Casimir bounds for spins 1/2 on a 10-site fragment of the triangular lattice

All 10 sites have spin s = 1/2. H = Σ J Sᵢ·Sⱼ over 11 bonds:
J = 1 on 1–2, 1–3, 2–4, 3–5, 4–6, 5–6, 5–7, 6–8, 7–9, 8–10, 9–10
Bound E₀, the lowest of its 1024 energies, by splitting H into solvable pieces.

Bounds are rounded outwards (lower ones down, upper ones up). Gaps, the slack and its shares come from the printed numbers.

If H is a sum of pieces, E₀ is at least the sum of their lowest eigenvalues. S(A) sums the spins on the sites A, so S(A)² = Σ s(s+1) + 2Σ Sᵢ·Sⱼ. Two such spins of sizes a and b, coupled to c (written a ⊗ b → c), have S(A)·S(B) = [c(c+1) − a(a+1) − b(b+1)]/2. Images are under the 4 symmetries generated by (1 2)(3 4)(5 6)(7 8)(9 10) and (1 9)(2 10)(3 7)(4 8).

Minimizing each bond, E₀ ≥ −11×(1/2)×(1/2 + 1) = −8.25. That would need S₅·S(3,6,7) = −3×0.75 = −2.25, below its minimum −1.25.

A star is a site with some of its neighbours. A linear program shares the couplings among stars:
  0.5 S₅·S(3,6,7) ≥ −0.5×(1/2)×(3/2 + 1) = −0.625; likewise S₆·S(4,5,8)
  0.5 S₁·S(2,3) ≥ −0.5×(1/2)×(1 + 1) = −0.5; likewise S₂·S(1,4), S₉·S(7,10) and S₁₀·S(8,9)
  0.5 S₃·S(1,5) ≥ −0.5×(1/2)×(1 + 1) = −0.5; likewise S₄·S(2,6), S₇·S(5,9) and S₈·S(6,10)
Pairs in several pieces get their full J: 2×0.5 = 1 on 1–2, 1–3, 3–5, 5–6 (and pairs equivalent by symmetry). So E₀ ≥ −2×0.625 − 4×0.5 − 4×0.5 = −5.25.

Any state's mean energy bounds E₀ from above. A collinear state with 2, 3, 6, 7, 10 down satisfies every bond and gives −11×0.25 = −2.75. In a coupled state Sᵢ acts as gᵢS(A) (projection theorem), with g = 1 at first. Joining A to B adds the energy K times the product S(A)·S(B), where K = Σ J gᵢgⱼ over the bonds between them:
  Align S(1,4) to 1: g = 1/2.
  Align S(7,10) to 1: g = 1/2.
  S(1,4) with S₂, 1 ⊗ 1/2 → 1/2: product (0.75 − 2 − 0.75)/2 = −1, K = 2×1×(1/2) = 1, energy −1; g scales by (2 − 1)/0.75 = 4/3 and −1/3.
  S(1,2,4) with S₅, 1/2 ⊗ 1/2 → 1: product (2 − 0.75 − 0.75)/2 = 0.25, K = 0, energy 0; g scales by 1/2 and 1/2.
  S(7,10) with S₉, 1 ⊗ 1/2 → 1/2: product (0.75 − 2 − 0.75)/2 = −1, K = 2×1×(1/2) = 1, energy −1; g scales by (2 − 1)/0.75 = 4/3 and −1/3.
  S(1,2,4,5) with S₃, 1 ⊗ 1/2 → 1/2: product (0.75 − 2 − 0.75)/2 = −1, K = 1×(1/3) + 1×(1/2) = 5/6, energy −5/6; g scales by (2 − 1)/0.75 = 4/3 and −1/3.
  S₆ with S(7,9,10), 1/2 ⊗ 1/2 → 1: product (2 − 0.75 − 0.75)/2 = 0.25, K = 0, energy 0; g scales by 1/2 and 1/2.
  S(1…5) with S₈, 1/2 ⊗ 1/2 → 1: product (2 − 0.75 − 0.75)/2 = 0.25, K = 0, energy 0; g scales by 1/2 and 1/2.
  S(1…5,8) with S(6,7,9,10), 1 ⊗ 1 → 0: product (0 − 2 − 2)/2 = −2, K = 1×(2/9)×(1/2) + 2×1×(1/3)×(1/2) + 1×(1/3)×(1/3) + 1×(1/2)×(1/2) = 29/36, energy −29/18.
So E₀ ≤ −2×1 − 5/6 − 29/18 = −40/9, with S = 0.

method | certified E₀ | relative gap to −4.7699
11 bonds | ≥ −8.2500 | 73%
+ 16 stars | ≥ −5.2500 | 10%
+ mixtures of S(A)², S(B)², S(A)·S(B) (0.2 s) | ≥ −5.2500 | 10%
SDP, ⟨O†O⟩ ≥ 0 for O linear in the spins (15 moments, <0.1 s) | ≥ −8.2501 | 73%
SDP, O quadratic (193 moments, 0.1 s) | ≥ −4.7805 | 0.22%
collinear | ≤ −2.7500 | 42%
coupled | ≤ −4.4444 | 6.8%
diagonalization (blocks ≤ 90, <0.1 s) | −4.7700 to −4.7699 | 0

Uncertified ⟨Sᵢ·Sⱼ⟩, averaged over images, in the ground state (coupled state in brackets): −0.412 (−0.500) on 1–2, −0.516 (−0.417) on 1–3, −0.378 (−0.361) on 3–5, −0.369 (−0.333) on 5–6. The last split's slack, −4.7699 + 5.25 = 0.4801, divides among its pieces by how far their means in that state (from unrounded correlations) exceed their minima:
piece | mean | minimum | share with images
0.5 S₃·S(1,5) | −0.447 | −0.5 | 44%
0.5 S₁·S(2,3) | −0.464 | −0.5 | 30%
0.5 S₅·S(3,6,7) | −0.563 | −0.625 | 26%

Diagonalization finds S = 0 for the ground state. It puts other total spins, led by 1, above −4.2670, so at least 0.5029 higher.